A biaxial molecular magnet of spin 7/2 in a field along its hard axis: bounds from sums of squares

A giant spin has the anisotropy D S_z² + E′(S_x² − S_y²), with D = −1 and E′ = 0.1, so that z is its easy axis and x its hard one. The Zeeman field is (6, 0, 0). On the 8 states of S = 7/2, with [S_x, S_y] = iS_z,
H = 0.1 S_x² − 0.1 S_y² − S_z² − 6 S_x.
Bound the lowest eigenvalue E.

Bounds are rounded outwards (lower ones down, upper ones up). Gaps and percentages come from the printed numbers, unless stated otherwise.

A coherent state along the unit vector n has ⟨S_x²⟩ = 10.5 n_x² + 1.75, so ⟨H⟩ = 1.05 n_x² − 1.05 n_y² − 10.5 n_z² − 21 n_x − 1.75. At n = (√0.8236, 0, 0.42), E ≤ −21.795. At the unrounded minimum the curvatures of ⟨H⟩/S are 1.1455 and 5.4000, so harmonic fluctuations would lower its −21.7955 by (√5.4000 − √1.1455)²/4, to −22.1883 (uncertified). With m the projection on the unrounded best n, the states m = 5/2 and 3/2 lie 3.27 and 7.27 above m = 7/2, and |⟨7/2|H|3/2⟩| ≈ 1.62. Mixing m ≥ 3/2 gives E ≤ −22.1685 and m ≥ −1/2 gives E ≤ −22.3865.

Berezin–Lieb. H is an integral over coherent-state projectors, which resolve the identity, of a function found by S_x → 4.5 n_x and S_x² → 4.5·5 n_x² − 2.25. So E is at least that function's minimum on the sphere. The function is 2.25 n_x² − 2.25 n_y² − 22.5 n_z² − 27 n_x + 2.25. Adding 22.5 (n² − 1) and completing squares, E ≥ 2.25 − 22.5 − 13.5²/24.75 ≥ −27.614.

Real squares. Adding 1 times the Casimir S_x² + S_y² + S_z² = 15.75 gives H + 15.75 = 1.1 S_x² + 0.9 S_y² − 6 S_x. Completing each square, E ≥ −15.75 − 3²/1.1 ≥ −23.932. Equality would need the sharp values S_x ≈ 2.73 and S_y = 0, against ΔS_y ΔS_z ≥ |⟨S_x⟩|/2 ≈ 1.365.

Complex squares are positive too, and bring in the commutators:
A = 1.122 S_x − 2.93, A†A = 1.258884 S_x² − 6.57492 S_x + 8.5849,
B = 0.022 S_z − 0.14 iS_y, B†B = 0.0196 S_y² + 0.000484 S_z² − 0.00308 S_x.
With 1.022 times the Casimir,
H + 16.0965 = 1.122 S_x² + 0.922 S_y² + 0.022 S_z² − 6 S_x = A†A/1.122 + B†B/0.022 + r S_y² − 2.93²/1.122,
where r = 0.922 − 0.14²/0.022 ≈ 0.031 > 0. So E ≥ −16.0965 − 2.93²/1.122 ≥ −23.748.

Diagonalization gives E ≤ −22.467643, which is about 0.672 below the best coherent state's −21.7955. Gaps are shares of that 0.672. The ground state's unrounded moments give ⟨A†A/1.122⟩ ≈ 1.0, ⟨B†B/0.022⟩ ≈ 0.26 and ⟨r S_y²⟩ ≈ 0.022. The harmonic estimate is too high by 42%. The best sums of squares of polynomials of degree d in the spin give these bounds, beside the (uncertified) moments of their dual solutions. Each row has its own certificate, which isn't printed, so d = 1 can beat the rounded squares above.
d | operators | E ≥ | gap | ⟨S_x²⟩ | ⟨S_y²⟩ | ⟨S_z²⟩ | ⟨S_x⟩ | time
1 | 4 | −23.741419 | 190% | 6.84 | 0.20 | 8.71 | 2.62 | 30 ms
2 | 9 | −22.468085 | 0.066% | 10.97 | 0.70 | 4.08 | 3.24 | 80 ms
3 | 16 | −22.467644 | 0.00015% | 10.98 | 0.70 | 4.08 | 3.24 | 0.2 s
exact | – | −22.467644 | – | 10.98 | 0.70 | 4.08 | 3.24 | –

For other spins, with the linear terms multiplied by S/3.5, the energy, that scale and each method's gap are below. The row S = 7/2 uses the figures above, and the others unrounded ones.
S | E ≤ | scale | Berezin–Lieb | real squares | d = 1 | d = 2
7/2 | −22.467 | 0.672 | 766% | 218% | 190% | 0.066%
7 | −85.514 | 1.27 | 732% | 253% | 233% | 1.1%
14 | −333.224 | 1.47 | 1258% | 524% | 504% | 15%